A dilute two-dimensional Bose gas with two repulsive steps

Spinless bosons fill the plane, with ħ = mass = 1 and a pair potential v(r) that is 25 up to r = 0.9, 1 up to r = 1 and 0 beyond. We bound the ground-state energy per particle, e, in the thermodynamic limit, at the densities n = 0.00002, n = 5×10⁻¹¹, n = 10⁻¹⁸ and n = 2×10⁻⁴⁷.

Bounds on e are rounded outwards (lower ones down, upper ones up), and the gaps between them come from the printed numbers. Each k² is rounded down.

Solve ∇²f = vf outwards, with I₀(κr) and K₀(κr), κ = √v: κ = 5 gives f′/f = 4.402 at r = 0.9 and κ = 1 gives f′/f = 2.865 at r = 1. Matching ln(r/a) gives the scattering length a = exp(−1/2.865) = 0.7054. Energies marked * are in units of the dilute limit, 2πn/|ln na²|.

Dyson's lemma. If −∇²f + vf = k²f has f > 0 and f′ ≥ 0 up to R, then integrating along rays in the other particles' Voronoi cells gives H ≥ k²X/2, where X counts the particles with a neighbour within R. The others form a packing, so their share is at most 2/(√3 nR²) (Thue), and e ≥ k²(1 − share)/2.

From above, take such an f with f′(b) just above 0, scaled to 1 from b on. Its product over pairs has e = (n/2)∫g(v − ½∇²ln f) (Jackson–Feenberg). The bracket is nonnegative, and as f ≤ 1 the pair distribution obeys g ≤ f²/(1 − h)², with h = n∫(1 − f²). So e ≤ e₂/(1 − h)², where e₂ = (n/2)∫(f′² + vf²).

Quantity | n = 0.00002 | n = 5×10⁻¹¹ | n = 10⁻¹⁸ | n = 2×10⁻⁴⁷
na² | 9.95×10⁻⁶ | 2.49×10⁻¹¹ | 4.98×10⁻¹⁹ | 9.95×10⁻⁴⁸
R | 320 | 210000 | 1.5×10⁹ | 3.4×10²³
k² | 0.00000362 | 3.82×10⁻¹² | 4.28×10⁻²⁰ | 3.21×10⁻⁴⁹
packed share | 0.564 | 0.5237 | 0.5132 | 0.4994
e* ≥ | 0.0723 | 0.0707 | 0.0698 | 0.0691
b | 100 | 60000 | 4×10⁸ | 10²³
h | 0.06587 | 0.02542 | 0.01263 | 0.00593
e₂* | 1.21599 | 1.09841 | 1.05816 | 1.0198
e* ≤ | 1.3936 | 1.1565 | 1.0855 | 1.0321

Cells (Lieb–Yngvason). In Neumann cells of side ℓ, keep a share η of the kinetic energy, with gap Δ = ηπ²/(2ℓ²), and turn the rest into UX, with U = (1 − η)k²/2. In the constant state |0⟩ of p particles, let q be the chance that a pair is within R, and q₀ ≤ 1 its value without walls. Then ⟨X⟩ ≥ x = p(q/q₀)(1 − (1 − q₀)^(p−1)), and counting pairs gives ⟨X²⟩/⟨X⟩ ≤ w = min(p, p(p − 1)q[2 + (p − 2)(4q₀ + (p − 3)q)]/x). Since X ≥ X|0⟩⟨0|X/⟨X⟩, the cell's energy Eₚ is at least the smaller root of E² − (Δ + Uw)E + ΔUx, and E₁ = 0. If Eₚ ≥ μp − c up to a p at which Eₚ ≥ μp, superadditivity extends that to all p, and e ≥ μ − c/(nℓ²). The tables show a few p, and their x, w and Eₚ* use unrounded inputs.

n = 0.00002: ℓ = 310, R = 100, k² = 0.0000471 and η = 0.62 give Δ* = 2.92, U* = 0.820 and q = 0.2428. Take μ* = 0.2429.
p | 2 | 3 | 5
x | 0.4856 | 1.219 | 2.951
w | 2.000 | 3.000 | 5.000
Eₚ* | 0.2711 | 0.6119 | 1.218
Eₚ* − μ*p | −0.2147 | −0.1168 | 0.0035
The worst of all p ≤ 5 is p = 1, so e* ≥ 0.2429 − 0.2429/1.922, which certifies 0.116.

n = 5×10⁻¹¹: ℓ = 200000, R = 63000, k² = 4.72×10⁻¹¹ and η = 0.47 give Δ* = 4.51, U* = 0.972 and q = 0.2333. Take μ* = 0.3319.
p | 2 | 4 | 6
x | 0.4666 | 2.018 | 3.797
w | 2.000 | 4.000 | 6.000
Eₚ* | 0.3342 | 1.234 | 1.993
Eₚ* − μ*p | −0.3296 | −0.0936 | 0.0016
The worst of all p ≤ 6 is p = 1, so e* ≥ 0.3319 − 0.3319/2, which certifies 0.165.

n = 10⁻¹⁸: ℓ = 1.4×10⁹, R = 4.6×10⁸, k² = 4.83×10⁻¹⁹ and η = 0.35 give Δ* = 5.91, U* = 1.05 and q = 0.2504. Take μ* = 0.4112.
p | 2 | 4 | 6
x | 0.5008 | 2.101 | 3.871
w | 2.000 | 4.000 | 6.000
Eₚ* | 0.4097 | 1.520 | 2.469
Eₚ* − μ*p | −0.4127 | −0.1248 | 0.0018
The worst of all p ≤ 6 is p = 2, so e* ≥ 0.4112 − 0.4127/1.96, which certifies 0.200.

n = 2×10⁻⁴⁷: ℓ = 3.7×10²³, R = 9.1×10²², k² = 4.6×10⁻⁴⁸ and η = 0.35 give Δ* = 10.9, U* = 1.29 and q = 0.1522. Take μ* = 0.51071.
p | 2 | 3 | 6 | 9
x | 0.3044 | 0.8264 | 3.130 | 5.873
w | 2.000 | 3.000 | 6.000 | 9.000
Eₚ* | 0.32466 | 0.83195 | 2.7674 | 4.6024
Eₚ* − μ*p | −0.69676 | −0.70018 | −0.29686 | 0.00601
The worst of all p ≤ 9 is p = 3, so e* ≥ 0.51071 − 0.70018/2.738, which certifies 0.254.

Result | n = 0.00002 | n = 5×10⁻¹¹ | n = 10⁻¹⁸ | n = 2×10⁻⁴⁷
e* ≥, cells reoptimized for Temple's Ux(Δ − Uw)/(Δ − Ux) | 0.0839 | 0.130 | 0.169 | 0.234
best gap/upper bound | 92% | 86% | 82% | 75%